Ground-state bootstrap of a loop of five Josephson junctions

Superconducting islands 1, 2, 3 and 4 and the ground, 0, are joined by the junctions 1–2, 1–4, 2–3 (area 0.5, flux phase π), 3–0 (area 2) and 4–0. A junction of the default area, 1, has capacitance C and Josephson energy 6, in units of e²/2C. H = 4nᵀc⁻¹n + V, where c is the capacitance matrix in units of C, nⱼ = −i ∂/∂φⱼ counts Cooper pairs, with no cut-off, and
  V = −12 cos φ₃ − 6 cos φ₄ − 6 cos(φ₁ − φ₄) − 6 cos(φ₁ − φ₂) + 3 cos(φ₂ − φ₃).
Bound the ground energy E₀ on both sides.

Bounds, including derived ones, are rounded outwards (lower ones down, upper ones up). Gaps and growth factors come from the printed numbers.

Here c = [2, −1, 0, −1; −1, 1.5, −0.5, 0; 0, −0.5, 2.5, 0; −1, 0, 0, 2], so the charging energy is (56n₁² + 80n₁n₂ + 16n₁n₃ + 56n₁n₄ + 60n₂² + 24n₂n₃ + 40n₂n₄ + 20n₃² + 8n₃n₄ + 36n₄²)/11. The ground state is invariant under (φ₁, φ₂, φ₃, φ₄) → (−φ₁, −φ₂, −φ₃, −φ₄). For an angle θ, write i[H, θ] = 2κm with [θ, m] = i, and V′ = i[m, V]. The stationarity of m sin tθ is the recursion 2κt⟨m cos tθ m⟩ = ⟨V′ sin tθ⟩ − ½κt³⟨cos tθ⟩. For instance, at t = 1:
  θ = φ₁ − φ₄: κ = 36/11, m = (7n₁ + 5n₂ + n₃ − 2n₄)/9, V′ = (4 sin φ₃ − 4 sin φ₄ + 18 sin(φ₁ − φ₄) + 4 sin(φ₁ − φ₂) − 4 sin(φ₂ − φ₃))/3
    ⟨m cos θ m⟩ = (99 + 22⟨cos φ₁⟩ − 54⟨cos(φ₁ − φ₄)⟩ + 22⟨cos(φ₂ − φ₄)⟩ − 22⟨cos(φ₁ + φ₃ − φ₄)⟩ − 22⟨cos(φ₁ − 2φ₄)⟩ + 22⟨cos(φ₁ − φ₃ − φ₄)⟩ − 99⟨cos(2φ₁ − 2φ₄)⟩ − 22⟨cos(2φ₁ − φ₂ − φ₄)⟩ + 22⟨cos(φ₁ + φ₂ − φ₃ − φ₄)⟩ − 22⟨cos(φ₁ − φ₂ + φ₃ − φ₄)⟩)/216
  θ = φ₁ − φ₂: κ = 36/11, m = (4n₁ − 5n₂ − n₃ + 2n₄)/9, V′ = (−4 sin φ₃ + 4 sin φ₄ + 4 sin(φ₁ − φ₄) + 18 sin(φ₁ − φ₂) + 4 sin(φ₂ − φ₃))/3
    ⟨m cos θ m⟩ = (99 − 22⟨cos(φ₁ − φ₃)⟩ − 54⟨cos(φ₁ − φ₂)⟩ + 22⟨cos(φ₂ − φ₄)⟩ + 22⟨cos(φ₁ − φ₂ + φ₃)⟩ − 22⟨cos(φ₁ − φ₂ + φ₄)⟩ + 22⟨cos(φ₁ − φ₂ − φ₄)⟩ − 22⟨cos(φ₁ − φ₂ − φ₃)⟩ − 22⟨cos(2φ₁ − φ₂ − φ₄)⟩ − 99⟨cos(2φ₁ − 2φ₂)⟩ + 22⟨cos(φ₁ − 2φ₂ + φ₃)⟩)/216

For a real periodic F, H is the local energy ε = (H exp F)/exp F plus a positive form in the operators ∂ⱼ − ∂ⱼF. Take
  F = 1.6 cos φ₃ + 0.8 cos φ₄ + 0.8 cos(φ₁ − φ₄) + 0.8 cos(φ₁ − φ₂) − 0.3 cos(φ₂ − φ₃)
  ∂₁F = −0.8 sin(φ₁ − φ₄) − 0.8 sin(φ₁ − φ₂)
  ∂₂F = 0.8 sin(φ₁ − φ₂) + 0.3 sin(φ₂ − φ₃)
  ∂₃F = −1.6 sin φ₃ − 0.3 sin(φ₂ − φ₃)
  ∂₄F = −0.8 sin φ₄ + 0.8 sin(φ₁ − φ₄)
  ε = (−1567 − 128 cos φ₁ + 96 cos φ₂ − 2500 cos φ₃ − 930 cos φ₄ − 930 cos(φ₁ − φ₄) + 96 cos(φ₁ − φ₃) − 930 cos(φ₁ − φ₂) − 128 cos(φ₂ − φ₄) + 405 cos(φ₂ − φ₃) + 640 cos 2φ₃ + 128 cos(φ₃ + φ₄) − 128 cos(φ₃ − φ₄) + 288 cos 2φ₄ + 128 cos(φ₁ + φ₃ − φ₄) + 128 cos(φ₁ − 2φ₄) − 128 cos(φ₁ − φ₃ − φ₄) − 128 cos(φ₁ − φ₂ + φ₃) + 128 cos(φ₁ − φ₂ + φ₄) − 128 cos(φ₁ − φ₂ − φ₄) + 128 cos(φ₁ − φ₂ − φ₃) − 96 cos(φ₂ − φ₃ + φ₄) + 96 cos(φ₂ − φ₃ − φ₄) − 96 cos(φ₂ − 2φ₃) + 288 cos(2φ₁ − 2φ₄) + 128 cos(2φ₁ − φ₂ − φ₄) + 288 cos(2φ₁ − 2φ₂) − 96 cos(φ₁ + φ₂ − φ₃ − φ₄) + 96 cos(φ₁ − φ₂ + φ₃ − φ₄) − 96 cos(φ₁ − 2φ₂ + φ₃) + 63 cos(2φ₂ − 2φ₃))/275
A sum of squares proves ε ≥ −19, so E₀ ≥ −19.

At level L, an operator O combines products of up to L of V's exponentials, and of up to L − 1 with one nⱼ. Every state has ⟨O†O⟩ ≥ 0, and the ground state is stationary and has ⟨O†[H, O]⟩ ≥ 0 too. The least and greatest ⟨H⟩ that they allow bound E₀, by exactly checked semidefinite duals. The gap is from the lower bound to the best trial energy, relative to the zero-point energy, E₀ − min V ≈ 10.6.

L | operators | lower, from ⟨O†O⟩ alone | lower | upper | gap | seconds
1 | 15 | −21.43 | −21.14 | none | 0.36 | 0.1
2 | 105 | −17.47 | −17.374 | −13.98 | 0.0034 | 150

Trial states give E₀ ≤ −13.67 (a product state) and E₀ ≤ −17.338 (all |nⱼ| ≤ 6). With constraints left out at level 2:

restriction | lower | distance from the best trial energy grows by
no product of two exponentials | −18.21 | ×24
no new operator uses φ₃ | −17.55 | ×5.9
no new operator uses φ₄ | −17.55 | ×5.9

The constraints bound other means too. The last two columns are uncertified.

mean of | certified at level 2, with ⟨H⟩ ≤ the trial energy | an optimum of ⟨O†O⟩ ≥ 0 at level 1 | product state
cos(φ₁ − φ₂) | [0.641, 0.699] | 0.76 | 0.19
cos(φ₁ − φ₄) | [0.641, 0.699] | 0.76 | 0.50

With a flux phase of 0 on junction 2–3 instead, level 2 and a trial state put E₀ in [−20.043, −20.012], lower by at least 2.63. The harmonic approximation min V + ½Σω, with min V ≈ −27.959 and ω ≈ 4.67, 6.47, 6.47, 6.78, gives −15.764, which is provably too high.